A ladder of bounds on the lowest ¹A₁, ³B₂ and ¹B₂ levels of He₂H³⁺ (isosceles triangle with apex angle 120°, R = 2.5 bohr)

Two electrons move in the continuum around fixed nuclei: He(1) and He(2) are each a distance R from H, at an angle of 120°, where R = 2.5. In atomic units Ĥ = h₁ + h₂ + 1/r₁₂, with h = −∇²/2 − 2/r_He(1) − 1/r_H − 2/r_He(2). Energies omit the nuclear repulsion, 2·2/2.5 + 4/4.33 ≈ 2.524. The point group is C2v, with He(1) at (0, 2.17, −0.25), H at (0, 0, 1.00) and He(2) at (0, −2.17, −0.25). In each of the sectors ¹A₁ (totally symmetric), ³B₂ (transforming like y) and ¹B₂, the levels are E₀ ≤ E₁ ≤ …, with each multiplet counted once. Enclose E₀.

Bounds are rounded outwards (lower ones and ρ down, upper ones up). Percentage gaps come from the printed numbers.

The simplest bound unites the centres. With the hydrogen-like g_A = −∇²/2 − 5/r_A, h = (2/5)g_He(1) + (1/5)g_H + (2/5)g_He(2), so dropping the repulsion and filling each g's shells gives at least −25 for singlets (1s²) and −15.625 for triplets (1s 2s). The states of h below −0.77 are counted by the eigenvalues above 1 of its Birman–Schwinger kernel. Expanding that in 1518 Sturmians, with a bound on the rest, shows that eigenvalue number 18 is at most 0.973, so there are only 17: 8×a₁ + 4×b₂ + 4×b₁ + a₂. Gaussian orbitals |i⟩ approximate those, and 3×b₂ + a₂ + 4×a₁ + 2×b₁ more allow for correlation. Bounds on their residuals prove h ≥ Σ eᵢ|i⟩⟨i| − 0.77(1 − P), where P projects on all 27. These are the main ones used below, with their radius about the centre of charge, their mean inverse distance from each kind of centre (which shows where they sit) and their e:

orbital | √⟨r²⟩ | ⟨1/r_He(1)⟩ | ⟨1/r_H⟩ | e
1a₁ | 2.25 | 1.09 | 0.43 | −2.8851
1b₂ | 2.29 | 1.12 | 0.41 | −2.8658
2a₁ | 1.65 | 0.48 | 1.13 | −1.9983
3a₁ | 2.35 | 0.42 | 0.47 | −1.4434
2b₂ | 2.7 | 0.45 | 0.50 | −1.2787

¹A₁ has 12·13/2 (a₁⊗a₁) + 7·8/2 (b₂⊗b₂) + 6·7/2 (b₁⊗b₁) + 2·3/2 (a₂⊗a₂) = 130 configurations. ³B₂ has 12·7 (a₁⊗b₂) + 6·2 (b₁⊗a₂) = 96 configurations. ¹B₂ has 12·7 (a₁⊗b₂) + 6·2 (b₁⊗a₂) = 96 configurations. Without repulsion a configuration has its bare energy, the sum of its e. A state with an electron outside P is only known to lie above −2.8851 − 0.77 = −3.6551, a ceiling on every bound from these orbitals. Bazley's projection restores part of the repulsion: by Cauchy–Schwarz, 1/r₁₂ is at least the operator that is (Q r₁₂ Q)⁻¹ on a set Q of configurations and 0 elsewhere, so that replacement lowers every level.

Alone in Q, a configuration is lifted by 1/⟨r₁₂⟩, which is less than its true ⟨1/r₁₂⟩, while the others stay at their bare energies. The lowest few are:

sector | configuration | bare | ⟨r₁₂⟩ | bare + 1/⟨r₁₂⟩ | ⟨1/r₁₂⟩
¹A₁ | (1a₁)² | −2.8851 − 2.8851 = −5.7702 | 2.688 | −5.40 | 0.722
¹A₁ | (1b₂)² | −2.8658 − 2.8658 = −5.7316 | 2.711 | −5.36 | 0.747
¹A₁ | 1a₁ 2a₁ | −2.8851 − 1.9983 = −4.8834 | 2.605 | −4.50 | 0.505
¹A₁ | 1a₁ 3a₁ | −2.8851 − 1.4434 = −4.3285 | 2.939 | −3.99 | 0.440
³B₂ | 1a₁ 1b₂ | −2.8851 − 2.8658 = −5.7509 | 4.275 | −5.52 | 0.242
³B₂ | 1b₂ 2a₁ | −2.8658 − 1.9983 = −4.8641 | 2.783 | −4.50 | 0.410
³B₂ | 1b₂ 3a₁ | −2.8658 − 1.4434 = −4.3092 | 3.047 | −3.98 | 0.392
³B₂ | 1a₁ 2b₂ | −2.8851 − 1.2787 = −4.1638 | 3.261 | −3.86 | 0.392
¹B₂ | 1a₁ 1b₂ | −2.8851 − 2.8658 = −5.7509 | 1.125 | −4.86 | 1.23
¹B₂ | 1b₂ 2a₁ | −2.8658 − 1.9983 = −4.8641 | 2.628 | −4.48 | 0.484
¹B₂ | 1b₂ 3a₁ | −2.8658 − 1.4434 = −4.3092 | 2.990 | −3.97 | 0.430
¹B₂ | 1a₁ 2b₂ | −2.8851 − 1.2787 = −4.1638 | 3.198 | −3.85 | 0.458

With Q made of all configurations of the lowest orbitals (26 s in all), each sector's first two levels are bounded as follows:

orbitals | size of Q in ¹A₁ | E₀ ≥ | E₁ ≥ | size of Q in ³B₂ | E₀ ≥ | E₁ ≥ | size of Q in ¹B₂ | E₀ ≥ | E₁ ≥
1 | 1 | −5.7316 | −5.3983 | 0 | −5.7509 | −4.8641 | 0 | −5.7509 | −4.8641
2 | 2 | −5.5174 | −4.8834 | 1 | −5.5170 | −4.8641 | 1 | −4.8641 | −4.8624
3 | 4 | −5.5156 | −4.8603 | 2 | −5.5151 | −4.4992 | 2 | −4.8625 | −4.4488
4 | 7 | −5.5149 | −4.8585 | 3 | −5.5144 | −4.4990 | 3 | −4.8616 | −4.4481
6 | 10 | −5.5147 | −4.8560 | 6 | −5.5142 | −4.4925 | 6 | −4.8594 | −4.4394
9 | 18 | −5.5131 | −4.8474 | 13 | −5.5125 | −4.4855 | 13 | −4.8496 | −4.4353
13 | 35 | −5.5129 | −4.8371 | 26 | −5.5124 | −4.4828 | 26 | −4.8387 | −4.4263
17 | 57 | −5.5128 | −4.8350 | 36 | −5.5123 | −4.4824 | 36 | −4.8368 | −4.4253
22 | 89 | −5.5115 | −4.8179 | 68 | −5.5110 | −4.4773 | 68 | −4.8209 | −4.4170
27 | 130 | −5.5113 | −4.7851 | 96 | −5.5108 | −4.4753 | 96 | −4.7866 | −4.4044

For a normalized ψ of K symmetrized correlated Gaussians, λ = ⟨Ĥ⟩ is an upper bound and r = (Ĥ − λ)ψ is the residual. If λ < ρ ≤ E₁, then (Ĥ − E₀)(Ĥ − ρ) ≥ 0, which gives Temple's E₀ ≥ λ − ‖r‖²/(ρ − λ). Even with half its kinetic energy, h is certified to stay above −6. So with T the electrons' kinetic energy and any s > 0, Ĥ + c ≥ (T + s)/2 for c = 12 + s/2. Dividing the product by Ĥ + c discounts the residual's short wavelengths, and gives the weighted bound E₀ ≥ λ − μ(ρ + c)/(ρ − λ) for a certified μ ≥ 2⟨r|(T + s)⁻¹|r⟩. Both norms are rounded up far enough to cover the rounding of λ.

¹A₁ has ρ = −4.786, s = 2 and c = 13:

K | λ | ‖r‖² | μ | Temple's bound | weighted bound | seconds
2 | −5.417 | 8.58 | 0.198 | −19.1 | −7.995 | 0.2
4 | −5.485 | 5.76 | 0.0502 | −13.73 | −6.075 | 0.3
8 | −5.5062 | 2.74 | 0.00672 | −9.32 | −5.5829 | 0.7
16 | −5.5088 | 1.12 | 0.00135 | −7.06 | −5.5242 | 1.7
32 | −5.50939 | 0.598 | 0.000176 | −6.337 | −5.51139 | 3.6
64 | −5.509455 | 0.191 | 1.42×10⁻⁵ | −5.774 | −5.509617 | 9.6
128 | −5.5094602 | 0.0873 | 1.44×10⁻⁶ | −5.631 | −5.5094766 | 26

In the last row ρ − λ = 0.7234602, so the weighted bound subtracts 1.44×10⁻⁶·8.214/0.7234602 ≤ 0.0000164.

³B₂ has ρ = −4.476, s = 2 and c = 13:

K | λ | ‖r‖² | μ | Temple's bound | weighted bound | seconds
2 | −5.417 | 8.58 | 0.198 | −14.54 | −7.211 | 0.1
4 | −5.485 | 5.76 | 0.0499 | −11.20 | −5.907 | 0.3
8 | −5.5060 | 2.71 | 0.00644 | −8.14 | −5.5593 | 0.5
16 | −5.50855 | 1.16 | 0.000975 | −6.64 | −5.51660 | 1.1
32 | −5.508922 | 0.535 | 0.000120 | −6.027 | −5.509913 | 2.6
64 | −5.5089651 | 0.158 | 9.01×10⁻⁶ | −5.662 | −5.5090395 | 7.3
128 | −5.50896820 | 0.0828 | 9.82×10⁻⁷ | −5.5892 | −5.50897631 | 22

In the last row ρ − λ = 1.03296820, so the weighted bound subtracts 9.82×10⁻⁷·8.524/1.03296820 ≤ 0.00000811.

¹B₂ has ρ = −4.405, s = 2 and c = 13:

K | λ | ‖r‖² | μ | Temple's bound | weighted bound | seconds
4 | −4.659 | 4.87 | 0.116 | −23.9 | −8.585 | 0.3
8 | −4.701 | 3.60 | 0.0436 | −16.9 | −5.968 | 0.5
16 | −4.720 | 1.97 | 0.00955 | −10.98 | −4.981 | 1.1
32 | −4.7242 | 0.920 | 0.00150 | −7.61 | −4.7646 | 2.6
64 | −4.72477 | 0.342 | 0.000179 | −5.80 | −4.72959 | 7.1
128 | −4.724840 | 0.135 | 1.81×10⁻⁵ | −5.147 | −4.725327 | 22
256 | −4.7248459 | 0.0633 | 2.73×10⁻⁶ | −4.923 | −4.7249193 | 74

In the last row ρ − λ = 0.3198459, so the weighted bound subtracts 2.73×10⁻⁶·8.595/0.3198459 ≤ 0.0000734.

Here are the lower bounds together. In brackets is each one's gap to the best upper bound, relative to the ionization energy (the ion's ground energy, from a separate trial function, less this level's upper bound: −2.884 + 5.509 = 2.625 for ¹A₁, −2.884 + 5.508 = 2.624 for ³B₂, −2.884 + 4.724 = 1.840 for ¹B₂).

method | ¹A₁ | ³B₂ | ¹B₂
united centres | −25 (742%) | −15.625 (386%) | −25 (1102%)
bare | −5.7702 (9.9%) | −5.7509 (9.2%) | −5.7509 (56%)
Bazley, one configuration | −5.7316 (8.5%) | −5.5170 (0.31%) | −4.8641 (7.6%)
Bazley, 27 orbitals | −5.5113 (0.070%) | −5.5108 (0.070%) | −4.7866 (3.4%)
Temple | −5.631 (4.6%) | −5.5892 (3.1%) | −4.923 (11%)
weighted | −5.5094766 (0.00062%) | −5.50897631 (0.00031%) | −4.7249193 (0.0040%)
E₀ ∈ | [−5.5094766, −5.5094602] | [−5.50897631, −5.50896820] | [−4.7249193, −4.7248459]

³B₂ − ¹A₁ is in [0.00048389, 0.00050840], and the first row whose bound on ³B₂ proves that order is "weighted". ¹B₂ − ¹A₁ is in [0.7845409, 0.7846307], and the first row whose bound on ¹B₂ proves that order is "Bazley, one configuration". Adding at least 2.523 for the centres puts ¹A₁ above −2.987, at least 1.013 above separated ground-state He⁺ + He⁺ + H⁺ (−2 − 2 = −4). Adding at least 2.523 for the centres puts ³B₂ above −2.986, at least 1.014 above separated ground-state He⁺ + He⁺ + H⁺. The lowest triplet is ³B₂, as the same methods give ³A₁ ≥ −4.4946, ³B₁ ≥ −3.9843 and ³A₂ ≥ −3.9673. The last trial functions have these means, which are not bounds (Σ runs over the electrons, and equivalent centres are averaged):

state | kinetic energy | r₁₂ | 1/r₁₂ | Σ1/r_He(1) | Σ1/r_H
¹A₁ | 3.939 | 4.32 | 0.239 | 2.214 | 0.832
³B₂ | 3.946 | 4.32 | 0.239 | 2.216 | 0.831
¹B₂ | 2.728 | 1.78 | 0.784 | 1.794 | 1.059